Order of two Bloch levels at Γ in a hexagonal lattice with space group P6₃22

A particle in the infinite continuum has H = −∇² + V, with

V = 0.3 C₁ + 0.05 C₂
C₁ = [sin x − sin y − sin(x − y)] sin z
C₂ = [sin(3x − 2y) + sin(3x − y) − sin(2x − 3y) − sin(2x + y) − sin(x − 3y) − sin(x + 2y)] cos z

The coordinates are the phases bᵢ·r of the cell's reciprocal basis, so ∇² = ∂x² + ∂x∂y + ∂y² + 1.5∂z², with energies in units of ħ²b₁²/2m. Reciprocal vectors G = (h, j, l) have integer entries, and |G|² = h² + hj + j² + 1.5l².

At Bloch vector k = (0, 0, 0), sector A is even under (x, y, z) → (−y, −x, −z + π), and odd under (−x, −x + y, −z). Sector B is even under (−x, −y, z + π), and odd under (−x, −x + y, −z). Bound their lowest levels, E_A and E_B, and Δ = E_B − E_A.

Bounds and percentage ranges are rounded outwards (lower limits down, upper ones up), and each term in a sum's upper bound is rounded up. Percentages, and bounds on Δ for this V, come from the printed numbers.

Term by term V ≥ −(0.3×3 + 0.05×6) = −1.2, and subdividing the cell proves V ≥ v = −0.78.

Sector A has symmetrized waves of kinetic energy 1, 1.5, 2.5, …, of which seven are needed.

function | kinetic energy t | mean square
f₁ = sin x − sin y − sin(x − y) | 1 | 3/2
f₂ = sin z | 1.5 | 1/2
f₃ = [cos x + cos y + cos(x − y)] sin z | 2.5 | 3/4
f₄ = [cos(2x − y) + cos(x − 2y) + cos(x + y)] sin z | 4.5 | 3/4
f₅ = [cos 2x + cos 2y + cos(2x − 2y)] sin z | 5.5 | 3/4
f₆ = [cos(3x − 2y) − cos(3x − y) − cos(2x − 3y) + cos(2x + y) + cos(x − 3y) − cos(x + 2y)] cos z | 8.5 | 3/2
f₇ = [cos(4x − 3y) − cos(4x − y) − cos(3x − 4y) + cos(3x + y) + cos(x − 4y) − cos(x + 3y)] cos z | 14.5 | 3/2

C₁f₁ = (3/2) f₂ − f₃ + f₄ − (1/2) f₅
C₂f₁ = −(1/2) f₆ + (1/2) f₇
Vf₁ = 0.45 f₂ − 0.3 f₃ + 0.3 f₄ − 0.15 f₅ − 0.025 f₆ + 0.025 f₇

So f₁ has energy θ = 1, and squared couplings (after normalization) w₂ = 0.45²/3 = 0.0675, w₃ = 0.3²/2 = 0.045, w₄ = 0.3²/2 = 0.045, w₅ = 0.15²/2 = 0.01125, w₆ = 0.025² = 0.000625 and w₇ = 0.025² = 0.000625. W = V − v is nonnegative with mean 0.78 in f₁, so Cauchy–Schwarz gives W ≥ |Wf₁⟩⟨Wf₁|/⟨f₁, Wf₁⟩ (Aronszajn). This rank-one term lifts the lowest level of −∇² + v from 0.22 to at least E, for any E between that and the next level, 0.72, at which Σ w/(t + v − E) ≤ 0.78²/(E − 0.22) − 0.78. At E = 0.62 the left side is 0.0675/0.1 + 0.045/1.1 + 0.045/3.1 + 0.01125/4.1 + 0.000625/7.1 + 0.000625/13.1 ≤ 0.675 + 0.041 + 0.015 + 0.003 + 0.001 + 0.001 = 0.736 and the right is at least 0.741, so E_A ≥ 0.62. V averages 0 in f₂, so f₁ + u f₂ has energy (1 + 0.3 u + 0.5 u²)/(1 + (1/3) u²), and u = −0.74 gives E_A ≤ 0.89.

Sector B starts at t = 1, 2.5, 2.5, …, of which 15 are needed.

function | t | mean square
g₁ = cos y − cos(x − y) | 1 | 1
g₂ = sin y sin z − sin(x − y) sin z | 2.5 | 1/2
g₃ = sin(2x − y) sin z − sin(x + y) sin z | 4.5 | 1/2
g₄ = sin(2x − y) cos z + sin(x + y) cos z | 4.5 | 1/2
g₅ = sin(x − 2y) sin z | 4.5 | 1/4
g₆ = sin 2x cos z | 5.5 | 1/4
g₇ = sin 2y sin z − sin(2x − 2y) sin z | 5.5 | 1/2
g₈ = sin 2y cos z + sin(2x − 2y) cos z | 5.5 | 1/2
g₉ = sin(3x − y) cos z + sin(2x + y) cos z | 8.5 | 1/2
g₁₀ = sin(3x − 2y) cos z + sin(x + 2y) cos z | 8.5 | 1/2
g₁₁ = sin 3x cos z | 10.5 | 1/4
g₁₂ = sin 3y cos z + sin(3x − 3y) cos z | 10.5 | 1/2
g₁₃ = sin(4x − 2y) cos z + sin(2x + 2y) cos z | 13.5 | 1/2
g₁₄ = sin(4x − 3y) cos z + sin(x + 3y) cos z | 14.5 | 1/2
g₁₅ = sin(3x − 4y) cos z − sin(x − 4y) cos z | 14.5 | 1/2

C₁g₁ = −(1/2) g₂ − (1/2) g₃ − g₅ − (1/2) g₇
C₂g₁ = −(1/2) g₄ − g₆ − (1/2) g₈ + (1/2) g₉ + (1/2) g₁₀ + g₁₁ + (1/2) g₁₂ − (1/2) g₁₃ − (1/2) g₁₄ + (1/2) g₁₅
Vg₁ = −0.15 g₂ − 0.15 g₃ − 0.025 g₄ − 0.3 g₅ − 0.05 g₆ − 0.15 g₇ − 0.025 g₈ + 0.025 g₉ + 0.025 g₁₀ + 0.05 g₁₁ + 0.025 g₁₂ − 0.025 g₁₃ − 0.025 g₁₄ + 0.025 g₁₅

Here θ = 1, and w₂ = 0.15²/2 = 0.01125, w₃ = 0.15²/2 = 0.01125, w₄ = 0.025²/2 = 0.0003125, w₅ = 0.3²/4 = 0.0225, w₆ = 0.05²/4 = 0.000625, w₇ = 0.15²/2 = 0.01125, w₈ = 0.025²/2 = 0.0003125, w₉ = 0.025²/2 = 0.0003125, w₁₀ = 0.025²/2 = 0.0003125, w₁₁ = 0.05²/4 = 0.000625, w₁₂ = 0.025²/2 = 0.0003125, w₁₃ = 0.025²/2 = 0.0003125, w₁₄ = 0.025²/2 = 0.0003125 and w₁₅ = 0.025²/2 = 0.0003125. Now W has mean 0.78, and E = 0.97 lies between 0.22 and 1.72. The sum is 0.01125/0.75 + 0.0340625/2.75 + 0.0121875/3.75 + 0.000625/6.75 + 0.0009375/8.75 + 0.0003125/11.75 + 0.000625/12.75 ≤ 0.0150 + 0.0124 + 0.0033 + 0.0001 + 0.0002 + 0.0001 + 0.0001 = 0.0312, against 0.78²/0.75 − 0.78 ≥ 0.0312, so E_B ≥ 0.97. V averages 0 in g₂, so g₁ + u g₂ has energy (1 − 0.15 u + 1.25 u²)/(1 + 0.5 u²), and u = 0.1 gives E_B ≤ 0.993.

So far 0.08 ≤ Δ ≤ 0.373, which already puts A lower. Now let P project on a sector's n functions of least kinetic energy, listed above or not. Ritz's upper bound ignores the rest. Schur's lower bound keeps the couplings to them, but lowers V to −0.78 among them. Aronszajn's lowers W = V + 0.78 ≥ 0 to WP(PWP)⁻¹PW, and also bounds the second level, which Temple's inequality needs.

sector | n | Ritz (upper) | Schur | Aronszajn | Temple | (upper − best lower)/splitting | time
A | 1 | 1.00 | 0.54 | 0.62 | −0.76 | 297% | 4 ms
A | 3 | 0.866 | 0.848 | 0.849 | 0.788 | 13% | 4 ms
A | 8 | 0.85181 | 0.85162 | 0.85162 | 0.84965 | 0.15% | 5 ms
A | 19 | 0.851681 | 0.851638 | 0.851638 | 0.850954 | 0.034% | 6 ms
A | 44 | 0.85164122 | 0.85164119 | 0.85164119 | 0.85164067 | 2.3×10⁻⁵% | 11 ms
B | 1 | 1.000 | 0.969 | 0.970 | 0.916 | 23% | 4 ms
B | 4 | 0.993 | 0.976 | 0.976 | 0.952 | 13% | 5 ms
B | 9 | 0.9828 | 0.9792 | 0.9792 | 0.9727 | 2.8% | 6 ms
B | 25 | 0.97999 | 0.97977 | 0.97977 | 0.97858 | 0.17% | 9 ms
B | 57 | 0.9797936 | 0.9797924 | 0.9797924 | 0.9797822 | 0.00094% | 19 ms

Hence 0.12815118 ≤ Δ ≤ 0.12815241, and A is lower. Among all the levels at this k (uncertified), E_A is band 2 and E_B is shared by bands 4 and 5.

First-order perturbation theory gives Δ = 0, missing the splitting. Second order gives 1 − 0.0675/0.5 − 0.045/1.5 − 0.045/3.5 − 0.01125/4.5 − 0.000625/7.5 − 0.000625/13.5 ≈ 0.8195132 for A, which is provably too low, by about 25% of |Δ|. For B it gives 1 − 0.01125/1.5 − 0.0340625/3.5 − 0.0121875/4.5 − 0.000625/7.5 − 0.0009375/9.5 − 0.0003125/12.5 − 0.000625/13.5 ≈ 0.9798062, which is provably too high, by 0.0098% to 0.011% of |Δ|.

By Hellmann–Feynman, ⟨C⟩ is a level's slope in that term's amplitude. Every term has mean 0 in f₁ and g₁. The means in the converged states are uncertified, and the last column is proved.

term | mean in state A | in state B | Δ without the term
C₁ | −0.84 | −0.13 | [−0.000422, −0.000421]
C₂ | −0.005 | −0.02 | [0.128, 0.129]

Removing C₁ reverses the order.